Seven protons and eight neutrons in the 0g9/2 shell with a schematic force: bounds on the lowest I = 1/2, T = 1/2 level

Seven protons and eight neutrons occupy one j = 9/2 orbit, a finite basis of 20 states. In MeV,
H = −2 n₀ − 3 n₁ − n₂ + 2 n₃ − 3 n₄ + 3 n₅ + 2 n₆ + 3 n₇ − 2 n₈,
where n_J counts the pairs of angular momentum J = 0, …, 9 (isospin 1 for even J, 0 for odd). Bound E, the lowest of the five levels with total spin I = 1/2 and isospin T = 1/2.

Bounds are rounded outwards (lower ones down, upper ones up), and the certificate's collected terms down. Gaps and percentages come from the printed numbers.

⟨H⟩ depends only on the mean n_J ≥ 0, so minimizing it under any conditions that every state obeys bounds E from below. There are 15·14/2 = 105 pairs, so E ≥ 105·(−3) = −315. Written as a sum over pairs, T² fixes Y = n₀ + n₂ + n₄ + n₆ + n₈ at T(T + 1)/2 + 3·15·13/8 = 147/2. Likewise I² fixes X = 2 n₁ + 6 n₂ + 12 n₃ + 20 n₄ + 30 n₅ + 42 n₆ + 56 n₇ + 72 n₈ + 90 n₉ at I(I + 1) + 15·13·j(j + 1) = 3/4 + 19305/4 = 4827. These sum rules give −251.66, at n₁ = 63/2, n₄ = 132/13 and n₈ ≈ 63.35.

The square of the rank-k multipole operator (k = 2, …, 9) can't be negative. Recoupled into pairs, it is G_k = 15 + 2 Σ R_k(J) n_J ≥ 0, with R_k(J) = −10(−1)^J{9/2 9/2 J; 9/2 9/2 k} (a 6j symbol). The isovector one (k ≥ 1) is G′_k = 45 + 2 (Σ_(J even) − 3 Σ_(J odd)) R_k(J) n_J ≥ 0. The five holes form pairs too. In a channel of w = 2J + 1 (singlet) or 3(2J + 1) (triplet) states, reordering the operators counts h_J = n_J + w(1 − 2·15/20) ≥ 0 of them, so n₀ ≥ 3/2, n₁ ≥ 3/2, n₂ ≥ 15/2, n₃ ≥ 7/2, n₄ ≥ 27/2, n₅ ≥ 11/2, n₆ ≥ 39/2, n₇ ≥ 15/2, n₈ ≥ 51/2 and n₉ ≥ 19/2. The SO(5) quasi-spin Casimir gives n₀ = [(15 − v)(11 − v)/4 + t(t + 1) − 3/4]/10 at seniority v and reduced isospin t. State counting allows (v, t) = (3, 1/2) and (5, 1/2), with n₀ = 12/5 and 3/2, so n₀ ≤ 12/5.

Of these 28 inequalities the minimum violates 15. Each step imposes the violated one that raises the bound most. Only the closest runners-up are named, and bounds come from the unrounded minima.
1. Imposing n₆ ≥ 39/2 gives E ≥ −161.56, at n₁ ≈ 30.85, n₆ = 39/2, n₈ = 54 and n₉ = 57/88. In its place, G′₂ (which was −144) would give −173.57, G′₄ (which was −131) would give −191.00 and n₇ ≥ 15/2 would give −214.45.
2. G′₂ = 45 + (66 n₀ − 174 n₁ + 43 n₂ − 69 n₃ + n₄ + 57 n₅ − 32 n₆ + 96 n₇ − 12 n₈ − 108 n₉)/33 is −158 there. Imposing G′₂ ≥ 0 gives E ≥ −74.30, at n₄ ≈ 43.82, n₆ = 39/2, n₇ ≈ 12.84, n₈ ≈ 10.18 and n₉ ≈ 18.66. In its place, G′₄ (which was −98) would give −117.22, n₇ ≥ 15/2 would give −125.20 and G′₉ (which was −107) would give −130.39.
3. Imposing n₂ ≥ 15/2 gives E ≥ −62.68, at n₂ = 15/2, n₄ ≈ 35.26, n₆ = 39/2, n₇ ≈ 11.36, n₈ ≈ 11.24 and n₉ ≈ 20.14. In its place, n₃ ≥ 7/2 would give −63.33.
4. Imposing n₃ ≥ 7/2 gives E ≥ −51.70, at n₂ = 15/2, n₃ = 7/2, n₄ ≈ 30.24, n₆ = 39/2, n₇ ≈ 11.01, n₈ ≈ 16.26 and n₉ ≈ 16.99. In its place, n₅ ≥ 11/2 would give −55.25.
5. Imposing n₅ ≥ 11/2 gives E ≥ −44.28, at n₂ = 15/2, n₃ = 7/2, n₄ = 693/26, n₅ = 11/2, n₆ = 39/2, n₇ = 231/34, n₈ = 258/13 and n₉ = 267/17. In its place, n₈ ≥ 51/2 would give −50.14.
6. Imposing n₈ ≥ 51/2 gives E ≥ −43.32, at n₁ ≈ 2.85, n₂ = 15/2, n₃ = 7/2, n₄ = 21, n₅ = 11/2, n₆ = 39/2, n₇ ≈ 8.08, n₈ = 51/2 and n₉ ≈ 11.58. In its place, G′₁ (which was −41) would give −43.44.
7. G₈ = 15 + (4862 n₀ − 2210 n₁ − 884 n₂ + 2380 n₃ − 2108 n₄ + 1156 n₅ − 425 n₆ + 103 n₇ − 15 n₈ + n₉)/2431 is −5.7 there. Imposing G₈ ≥ 0 gives E ≥ −42.87, at n₀ ≈ 1.94, n₁ ≈ 2.67, n₂ = 15/2, n₃ = 7/2, n₄ ≈ 19.06, n₅ = 11/2, n₆ = 39/2, n₇ ≈ 7.40, n₈ = 51/2 and n₉ ≈ 12.44. In its place, n₀ ≥ 3/2 would give −42.97.
8. Imposing n₇ ≥ 15/2 gives E ≥ −42.82, at n₀ ≈ 1.89, n₁ ≈ 2.86, n₂ = 15/2, n₃ = 7/2, n₄ ≈ 18.74, n₅ = 11/2, n₆ = 39/2, n₇ = 15/2, n₈ ≈ 25.87 and n₉ ≈ 12.14. In its place, G′₁ (which was −0.12) would give −42.86.
Now all 28 hold, and n₈ ≥ 51/2 is no longer tight. For a certificate, subtract the conditions with rounded multipliers, collect terms, and give all 105 pairs the lowest coefficient:
H ≥ H − 4.9639 h₆ − 0.51873 G′₂ − 1.5626 h₂ − 2.8801 h₃ − 1.5933 h₅ − 0.13804 G₈ − 0.49729 h₇ + 3.1324 (Y − 147/2) − 0.020875 (X − 4827)
≥ −23.79250 − 0.18114 n₀ − 0.18114 n₁ − 0.18118 n₂ − 0.18113 n₃ − 0.18113 n₄ − 0.18118 n₅ − 0.18111 n₆ − 0.18118 n₇ − 0.18112 n₈ − 0.18115 n₉
≥ −23.79250 − 105·0.18118 ≥ −42.82.
Leaving out one group at a time, the linear program falls to −63.47 without the hole pairs, to −45.41 without the G′_k and to −42.97 without the even-rank G_k, and can spare seniority or the odd-rank G_k.

Trial states in this sector bound E from above. One of greatest G₂, with n_J ≈ 1.90, 1.99, 9.14, 3.96, 15.01, 6.54, 21.42, 7.65, 26.03, 11.35, gives E ≤ −22.67. The best I = 1/2, T = 1/2 vector in 356 determinants (0.1 s), with n_J ≈ 2.01, 2.06, 7.61, 3.69, 16.92, 7.05, 19.78, 8.44, 27.17, 10.26, gives E ≤ −29.52. The best vector's excess of 13.30 MeV over −42.82 comes from the certificate's terms (multiplier times value in the unrounded state), led by 0.51873·15.0 for G′₂ (59%), 1.5933·1.55 for h₅ (19%), 4.9639·0.281 for h₆ (10%), 2.8801·0.190 for h₃ (4%) and 0.13804·3.41 for G₈ (4%).

For O of the form a†a†a† (T1) or a†a†a (T2), the three-body terms of O†O + OO† ≥ 0 cancel, which leaves 49 matrix conditions on the n_J, of size ≤ 10. Step 8 violates 13, above all T2 at rank 7/2 and isospin 1/2. That one implies 73 n₀ − 27 n₁ + 24 n₂ + 93 n₃ − 31 n₄ + 65 n₅ − 9 n₆ + 34 n₇ + 3 n₈ − 46 n₉ ≥ 0, where step 8 has −59, and this cut alone gives −42.66. With all 49, a minimum (uncertified) has n_J ≈ 2.14, 3.16, 8.32, 3.52, 16.30, 5.71, 19.50, 7.90, 27.23, 11.21.
conditions | E ≥ | gap | time
sum rules | −251.66 | 2626% | <1 ms
linear program | −42.82 | 157% | 3 ms
+ T1 | −42.82 | 157% | 20 ms
+ T2 | −38.57 | 107% | 0.1 s
Gaps to the upper bound are shares of the 8.46 MeV of binding below −21.06, the mean energy of all T = 1/2 states. So −38.57 ≤ E ≤ −29.52 MeV, with the lower bound from the T2 row, whose own certificate isn't printed.

Nearby spins have these numbers of levels, two lower bounds and upper bound.
I | levels | linear program | + T1, T2 | E ≤
1/2 | 5 | −42.82 | −38.57 | −29.52
3/2 | 9 | −42.75 | −38.76 | −26.84
5/2 | 14 | −42.65 | −38.92 | −31.78
7/2 | 17 | −42.50 | −39.07 | −33.85
9/2 | 19 | −42.32 | −38.96 | −33.10
11/2 | 20 | −42.09 | −38.78 | −32.54
13/2 | 21 | −41.81 | −38.57 | −32.29
15/2 | 19 | −41.50 | −38.33 | −31.45
The lowest T = 1/2 level lies at or below −33.85. Run on all 19 possible spins, listed or not, the linear program excludes none. Adding T1 and T2 leaves I ≤ 29/2, the least bound among the rest being −33.58 at I = 31/2.